One proton and seven neutrons in the 0f7/2 shell with an attraction in J = 6 pairs alone: bounds on the lowest T = 3 level

One proton and seven neutrons occupy one j = 7/2 orbit, a finite basis of 16 states. In MeV,
H = −n₆,
where n_J counts the pairs of angular momentum J = 0, …, 7 (isospin 1 for even J, 0 for odd). The lowest level thus has as many J = 6 pairs as its quantum numbers permit. Bound E, the lowest of the seven levels with isospin T = 3 and any total spin I.

After allowing for any numerical error, bounds are rounded outwards (lower ones down, upper ones up). Gaps and percentages come from the printed numbers.

⟨H⟩ depends only on the mean n_J ≥ 0, so minimizing it under any conditions that every state obeys bounds E from below. There are 8·7/2 = 28 pairs, so E ≥ 28·(−1) = −28. Written as a sum over pairs, T² fixes Y = n₀ + n₂ + n₄ + n₆ at T(T + 1)/2 + 3·8·6/8 = 24. These sum rules give −24.00, at n₁ = 4 and n₆ = 24.

The square of the rank-k multipole operator (k = 1, …, 7) can't be negative. Recoupled into pairs, it is G_k = 8 + 2 Σ R_k(J) n_J ≥ 0, with R_k(J) = −8(−1)^J{7/2 7/2 J; 7/2 7/2 k} (a 6j symbol). The isovector one (k ≥ 1) is G′_k = 24 + 2 (Σ_(J even) − 3 Σ_(J odd)) R_k(J) n_J ≥ 0. The SO(5) quasi-spin Casimir gives n₀ = [(8 − v)(14 − v)/4 + t(t + 1) − 12]/8 at seniority v and reduced isospin t. State counting allows (v, t) = (2, 1) and (2, 0), with n₀ = 1 and 3/4, so 3/4 ≤ n₀ ≤ 1.

Of these 16 inequalities the minimum violates six. Each step imposes the violated one that raises the bound most. Only the closest runners-up are named, and bounds come from the unrounded minima.
1. G₃ = 8 − (462 n₀ + 286 n₁ + 22 n₂ − 186 n₃ − 202 n₄ + 6 n₅ + 238 n₆ − 98 n₇)/231 is −21.7 there. Imposing G₃ ≥ 0 gives E ≥ −16.91, at n₃ = 4, n₄ = 78/11 and n₆ = 186/11. In its place, G₄ (which was −5.1) would give −22.34, n₀ ≥ 3/4 would give −23.25 and G₂ (which was −1.5) would give −23.43.
2. G₂ = 8 + (210 n₀ + 170 n₁ + 98 n₂ + 10 n₃ − 70 n₄ − 110 n₅ − 70 n₆ + 98 n₇)/105 is −7.62 there. Imposing G₂ ≥ 0 gives E ≥ −14.76, at n₂ = 8/3, n₄ = 362/55, n₆ ≈ 14.75 and n₇ = 4. In its place, n₀ ≥ 3/4 would give −15.78, G₄ (which was −5.2) would give −16.01 and G₅ (which was −2.6) would give −16.09.
3. Imposing n₀ ≥ 3/4 gives E ≥ −14.26, at n₀ = 3/4, n₂ = 17/12, n₄ ≈ 7.58, n₆ ≈ 14.26 and n₇ = 4. In its place, G₄ (which was −1.6) would give −14.48.
4. G₅ = 8 − (6006 n₀ + 286 n₁ − 3146 n₂ + 78 n₃ + 2678 n₄ − 2178 n₅ + 742 n₆ − 98 n₇)/3003 is −2.17 there. Imposing G₅ ≥ 0 gives E ≥ −14.10, at n₀ = 3/4, n₂ ≈ 2.66, n₃ ≈ 2.37, n₄ ≈ 6.49, n₆ ≈ 14.10 and n₇ ≈ 1.63.
5. G₄ = 8 + (1386 n₀ + 506 n₁ − 462 n₂ − 606 n₃ + 154 n₄ + 618 n₅ − 462 n₆ + 98 n₇)/693 is −2.07 there. Imposing G₄ ≥ 0 gives E ≥ −13.78, at n₀ = 3/4, n₂ = 23/9, n₃ ≈ 1.05, n₄ = 685/99, n₅ ≈ 0.474, n₆ ≈ 13.78 and n₇ ≈ 2.47.
Now all 16 hold. The linear program's multipliers give a certificate, in which no term after the first is negative in this sector. Using Σ n_J = 28,
H = −5455/396 + (28/33) n₁ + (161/288) G₃ + (15/352) G₂ + (155/99) (n₀ − 3/4) + (91/288) G₅ + (5/32) G₄ + (19/198) (Y − 24) ≥ −5455/396.
Leaving out one group at a time, the linear program falls to −19.63 without the odd-rank G_k, to −14.47 without the even-rank G_k and to −14.34 without seniority, and can spare the G′_k.

Trial states in this sector bound E from above. The best T = 3 vector in 8 determinants (30 ms), with n_J ≈ 0.75, 0.73, 3.87, 1.42, 7.46, 1.44, 11.92, 0.42, gives E ≤ −11.91. The best vector's excess of 1.87 MeV over −13.78 comes from the certificate's terms (multiplier times value in the unrounded state), led by (28/33)·0.726 for n₁ (33%), (91/288)·1.90 for G₅ (32%), (161/288)·0.762 for G₃ (23%) and (5/32)·1.27 for G₄ (11%).

For O of the form a†a†a† (T1) or a†a†a (T2), the three-body terms of O†O + OO† ≥ 0 cancel, which leaves 37 matrix conditions on the n_J, of size ≤ 8. Step 5 violates eleven, above all T2 at rank 3/2 and isospin 1/2. That one implies −5 n₀ + 99 n₁ + 94 n₂ − 32 n₃ − 3 n₄ + 80 n₅ − 32 n₆ + 14 n₇ ≥ 0, where step 5 has −186, and this cut alone gives −13.06. With all 37, a minimum (uncertified) has n_J ≈ 0.75, 0.08, 3.55, 0.45, 7.28, 1.14, 12.42, 2.33.
conditions | E ≥ | gap | time
sum rules | −24.00 | 1570% | <1 ms
linear program | −13.78 | 243% | 2 ms
+ T1 | −13.04 | 147% | 30 ms
+ T2 | −12.43 | 68% | 80 ms
Gaps to the upper bound are shares of the 0.77 MeV of binding below −11.14, the mean energy of all T = 3 states. So −12.43 ≤ E ≤ −11.91 MeV, with the lower bound from the T2 row, whose own certificate isn't printed.

For 8 nucleons, each isospin has its own value of Y, and so its own two lower bounds and upper bound:
T | levels | linear program | + T1, T2 | E ≤
0 | 134 | −14.57 | −11.55 | −11.54
1 | 184 | −14.62 | −11.91 | −11.73
2 | 64 | −14.46 | −12.07 | −11.60
3 | 7 | −13.78 | −12.43 | −11.91
4 | 1 | −13.00 | −13.00 | −12.99
This proves that T = 4 lies lowest, by at least 0.56 MeV.